A triangle in the magnetic field B = 2

The vertices are (0, 0), (7, 1) and (1, 3). Bound the lowest eigenvalue λ₁ of the continuum (−i∇ − A)², with curl A = B and hard walls.

Bounds, including that on |A|, are rounded outwards (lower ones down, upper ones up). Percentages come from the printed bounds.

The flux is 2×10/2π = 3.18 quanta. Take A = B(−0.8y + 1.2, 0.2x − 0.3).

corner | A/B | squared
(0, 0) | (1.2, −0.3) | 1.53
(7, 1) | (0.4, 1.1) | 1.37
(1, 3) | (−1.2, −0.1) | 1.45

So |A| ≤ 1.24B, and by the triangle inequality no √λₙ moves faster than 1.24 per unit of B. If the bound so carried for level n exceeds Ritz value n − 1, Lehmann–Goerisch restores tight lower bounds below n. Each step thus spends at least one level. At B = 0, where Lehmann–Goerisch starts the chain from Liu's bound on a higher level, 2.7759 ≤ λ₁ ≤ 2.7760. Each row carries one bound to the next field, checks it against the Ritz value below it, and encloses λ₁ there.

at the old B | new B | carried bound | Ritz | λ₁
λ₂₄ ≥ 39.44 | 0.06 | (√39.44 − 0.0744)² ≥ 38.51 | λ₂₃ ≤ 37.79 | 2.776 to 2.777
λ₂₃ ≥ 37.46 | 0.08 | (√37.46 − 0.0248)² ≥ 37.15 | λ₂₂ ≤ 36.52 | 2.776 to 2.777
λ₂₂ ≥ 35.83 | 0.1 | (√35.83 − 0.0248)² ≥ 35.53 | λ₂₁ ≤ 35.10 | 2.777 to 2.778
λ₂₁ ≥ 34.62 | 0.12 | (√34.62 − 0.0248)² ≥ 34.32 | λ₂₀ ≤ 33.77 | 2.777 to 2.778
λ₂₀ ≥ 33.22 | 0.14 | (√33.22 − 0.0248)² ≥ 32.93 | λ₁₉ ≤ 32.47 | 2.778 to 2.779
λ₁₉ ≥ 32.23 | 0.22 | (√32.23 − 0.0992)² ≥ 31.11 | λ₁₈ ≤ 30.55 | 2.781 to 2.782
λ₁₈ ≥ 30.37 | 0.34 | (√30.37 − 0.1488)² ≥ 28.75 | λ₁₇ ≤ 28.49 | 2.789 to 2.790
λ₁₆ ≥ 27.71 | 0.46 | (√27.71 − 0.1488)² ≥ 26.16 | λ₁₅ ≤ 25.86 | 2.799 to 2.800
λ₁₅ ≥ 25.75 | 0.5 | (√25.75 − 0.0496)² ≥ 25.24 | λ₁₄ ≤ 24.87 | 2.804 to 2.805
λ₁₄ ≥ 24.77 | 0.62 | (√24.77 − 0.1488)² ≥ 23.31 | λ₁₃ ≤ 23.18 | 2.819 to 2.820
λ₁₃ ≥ 22.96 | 0.7 | (√22.96 − 0.0992)² ≥ 22.01 | λ₁₂ ≤ 21.82 | 2.831 to 2.832
λ₁₂ ≥ 21.71 | 0.84 | (√21.71 − 0.1736)² ≥ 20.12 | λ₁₁ ≤ 19.96 | 2.855 to 2.856
λ₁₁ ≥ 19.89 | 0.96 | (√19.89 − 0.1488)² ≥ 18.58 | λ₁₀ ≤ 18.47 | 2.879 to 2.880
λ₁₀ ≥ 18.39 | 1.1 | (√18.39 − 0.1736)² ≥ 16.93 | λ₉ ≤ 16.81 | 2.912 to 2.913
λ₉ ≥ 16.76 | 1.24 | (√16.76 − 0.1736)² ≥ 15.36 | λ₈ ≤ 15.31 | 2.948 to 2.949
λ₈ ≥ 15.26 | 1.36 | (√15.26 − 0.1488)² ≥ 14.11 | λ₇ ≤ 14.06 | 2.983 to 2.984
λ₇ ≥ 14.01 | 1.58 | (√14.01 − 0.2728)² ≥ 12.04 | λ₆ ≤ 11.97 | 3.055 to 3.056
λ₆ ≥ 11.95 | 1.76 | (√11.95 − 0.2232)² ≥ 10.45 | λ₅ ≤ 10.41 | 3.121 to 3.122
λ₅ ≥ 10.39 | 1.94 | (√10.39 − 0.2232)² ≥ 9.000 | λ₄ ≤ 8.910 | 3.193 to 3.194
λ₄ ≥ 8.906 | 2 | (√8.906 − 0.0744)² ≥ 8.467 | λ₃ ≤ 6.918 | 3.21911 to 3.21912

After 20 steps with 651 quintic functions (3.2 s), 3.21911 ≤ λ₁ ≤ 3.21912, a width of 0.0023% of the magnetic shift, which is about 3.21912 − 2.7759 = 0.44322. Also 4.939 ≤ λ₂ ≤ 4.940 and 6.917 ≤ λ₃ ≤ 6.918. The Landau bound λ₁ ≥ B reaches 62% of λ₁, and the diamagnetic bound, which is the field-free 2.7759, reaches 86%. Uncertified, the field-free state has the position covariance C ≈ [0.420, −0.004; −0.004, 0.174], so its shift B² det C/tr C ≈ 0.492 in the best linear gauge is 1.11 times the true one.